Ising model on the Lieb lattice: how to share the energy among clusters

The infinite Lieb lattice consists of the integer points (x, y) with no odd coordinate (type A) or one (type B), with metric R² = x² + y². Each site has a spin σ = ±1, and H = Σ J σᵢσⱼ − Σ h σᵢ, counting each pair once, with couplings labelled by symmetry class.

class | R² | example | pairs per site
1 | 1 | (0,0) to (1,0), A–B | 4/3
2 | 2 | (1,0) to (0,1), B–B | 4/3
3 | 4 | (0,0) to (2,0), A–A | 2/3
3′ | 4 | (−1,0) to (1,0), B–B, a site at its midpoint | 2/3

Bound the ground-state energy per site, E₀, for (J₁, J₂, J₃, J₃′, h) = (−6, 3, 3, 3, 1), (6, 3, 4, 2, 2) and (4, 2, −1, 2, 4).

With spatial averages M = ⟨σ⟩ and C = ⟨σᵢσⱼ⟩, the energy per site is E = (4/3)J₁C₁ + (4/3)J₂C₂ + (2/3)J₃C₃ + (2/3)J₃′C₃′ − (1/3)hM_A − (2/3)hM_B. If a cluster's energy ε averages to E over its symmetry images, then E₀ ≥ min ε. Equal shares divide each coefficient by the number of such terms in the cluster. Optimized shares, from a linear program, move weight between terms that are congruent under the lattice's symmetries. Consistent marginals also allow differences of congruent products that are not in H, which average to zero too. Every bound is checked exactly on all states. The clusters need not be nested, and a site's letter also stands for its value.

sites | cluster | terms in M_A, M_B, C₁, C₂, C₃, C₃′ | states up to symmetry
5 | a (0,−1), b (0,0), c (1,0), d (2,0), e (0,1) | 2, 3, 4, 2, 1, 1 | 24
9 | a (0,−2), b (0,−1), c (−2,0), d (−1,0), e (0,0), f (1,0), g (2,0), k (0,1), l (0,2) | 5, 4, 8, 4, 4, 2 | 110
13 | a (−2,−2), b (0,−2), c (2,−2), d (0,−1), e (−2,0), f (−1,0), g (0,0), k (1,0), l (2,0), m (0,1), o (−2,2), p (0,2), r (2,2) | 9, 4, 8, 4, 12, 2 | 1236

The 5-site cluster can be checked by hand. The table below lists its states up to symmetry, with their sums of the terms in M_A, M_B, C₁, C₂, C₃, C₃′, and their energies.
For (−6, 3, 3, 3, 1), equal shares for (M_A, M_B, C₁, C₂, C₃, C₃′) are (−1/6, −2/9, −2, 2, 2, 2), which gives ε₁ ≥ −74/9. Adding −(1/9)d + (1/9)b + (5/18)cd + (13/27)(ab + be) − (67/54)bc, which averages to 0, gives ε₁′ ≥ −149/27.
For (6, 3, 4, 2, 2), equal shares are (−1/3, −4/9, 2, 2, 8/3, 4/3), which gives ε₂ ≥ −88/9. Adding (5/126)(a + e) − (5/63)c + (1/7)d − (1/7)b + (10/21)cd − (7/6)(ab + be) + (13/7)bc, which averages to 0, gives ε₂′ ≥ −118/21.
For (4, 2, −1, 2, 4), equal shares are (−2/3, −8/9, 4/3, 4/3, −2/3, 4/3), which gives ε₃ ≥ −46/9. Adding (2/9)(a + e) − (4/9)c − (4/9)cd + (2/9)(ab + be), which averages to 0, gives ε₃′ ≥ −38/9.

abcde | sums of its terms | 18ε₁ | 27ε₁′ | 9ε₂ | 21ε₂′ | 9ε₃ | 9ε₃′
+++++ | 2, 3, 4, 2, 1, 1 | −18 | −27 | 126 | 294 | 42 | 42
++++− | 2, 1, 2, 0, 1, −1 | −82 | −149 | 38 | 136 | −14 | −22
+++−+ | 0, 3, 2, 2, −1, 1 | −12 | −27 | 48 | 86 | 42 | 50
+++−− | 0, 1, 0, 0, −1, −1 | −76 | −149 | −40 | −72 | −14 | −14
++−++ | 2, 1, 0, −2, 1, 1 | −10 | 37 | −10 | −118 | −38 | −22
++−+− | 2, −1, −2, 0, 1, −1 | 70 | 131 | −26 | −108 | −46 | −38
++−−+ | 0, 1, 2, −2, −1, 1 | −148 | −149 | −16 | −118 | 10 | 18
++−−− | 0, −1, 0, 0, −1, −1 | −68 | −55 | −32 | −108 | 2 | 2
+−+++ | 0, 3, −2, 2, −1, 1 | 132 | 207 | −24 | −30 | −6 | −14
+−++− | 0, 1, 0, 0, −1, −1 | −76 | −79 | −40 | −118 | −14 | −22
+−+−+ | −2, 3, −4, 2, 1, 1 | 282 | 423 | −6 | −14 | −30 | −30
+−+−− | −2, 1, −2, 0, 1, −1 | 74 | 137 | −22 | −102 | −38 | −38
+−−++ | 0, 1, −2, −2, −1, 1 | −4 | −79 | −88 | −118 | −38 | −30
+−−+− | 0, −1, 0, 0, −1, −1 | −68 | −149 | −32 | −38 | 2 | 10
+−−−+ | −2, 1, 0, −2, 1, 1 | 2 | −49 | 2 | 106 | −14 | −14
+−−−− | −2, −1, 2, 0, 1, −1 | −62 | −119 | 58 | 186 | 26 | 26
−+++− | 2, −1, 0, −2, 1, 1 | −2 | −55 | −2 | 90 | −22 | −38
−++−− | 0, −1, −2, −2, −1, 1 | 4 | −55 | −80 | −118 | −22 | −30
−+−+− | 2, −3, −4, 2, 1, 1 | 294 | 441 | 6 | 14 | −6 | −6
−+−−− | 0, −3, −2, 2, −1, 1 | 156 | 255 | 0 | 14 | 42 | 34
−−++− | 0, −1, 2, −2, −1, 1 | −140 | −149 | −8 | −94 | 26 | 18
−−+−− | −2, −1, 0, −2, 1, 1 | 10 | 67 | 10 | −78 | 2 | 2
−−−+− | 0, −3, 2, 2, −1, 1 | 12 | −3 | 72 | 154 | 90 | 98
−−−−− | −2, −3, 4, 2, 1, 1 | 18 | 27 | 162 | 378 | 114 | 114

For (−6, 3, 3, 3, 1), take σ = −1 only at (0,0), (0,1), (2,1), with periods (2,2), (−2,4) (9-site cell). Its moments (M_A, M_B, C₁, C₂, C₃, C₃′) are (1/3, 1/3, 1/3, −1/3, −1/3, 1/3), so E₀ ≤ −13/3. The table gives a lowest state of each cluster under equal shares, and its lower bounds. Gaps, in brackets, are relative to the ordering energy (a uniformly random configuration’s energy minus this one’s), 13/3. Consistent marginals gain nothing over optimized shares on these clusters.

sites | lowest state | equal | optimized
5 | ++−−+ | −74/9 (90%) | −149/27 (27%)
9 | +++++−−−− | −91/15 (40%) | −13/3
13 | ++−+−−++++++− | −61/9 (56%) | −13/3

So E₀ = −13/3. On 5 sites equal shares pick ++−−+, which, averaged over the cluster's symmetries, gives ⟨bc⟩ = −1 but ⟨cd⟩ = 1, although these are congruent.

For (6, 3, 4, 2, 2), take σ = −1 only at (0,0), (1,0), (1,2), with periods (2,2), (2,−2) (6-site √2×√2 cell). Its moments are (0, 0, 0, −1, −1, 1), so E₀ ≤ −16/3. Gaps, in brackets, are relative to the ordering energy, 16/3. Consistent marginals gain nothing over optimized shares on these clusters.

sites | lowest state | equal | optimized
5 | +−−++ | −88/9 (83%) | −118/21 (5.4%)
9 | +−−+++−−+ | −34/5 (28%) | −16/3
13 | +++−−+−+−++−+ | −194/27 (35%) | −16/3

So E₀ = −16/3.

For (4, 2, −1, 2, 4), take σ = −1 on type A and σ = +1 on type B. Its moments are (−1, 1, −1, 1, 1, 1), so E₀ ≤ −10/3. Gaps, in brackets, are relative to the ordering energy, 10/3. Consistent marginals gain nothing over optimized shares on these clusters.

sites | lowest state | equal | optimized
5 | ++−+− | −46/9 (53%) | −38/9 (27%)
9 | +−−+−+−+− | −73/15 (46%) | −10/3
13 | +++−−+−+−++−+ | −145/27 (61%) | −10/3

So E₀ = −10/3. On 5 sites equal shares pick ++−+−, which gives ⟨ab⟩ = 0 but ⟨cd⟩ = −1.

The linear programs for the two largest clusters took 0.05 s on 9 sites and 0.5 s on 13 sites.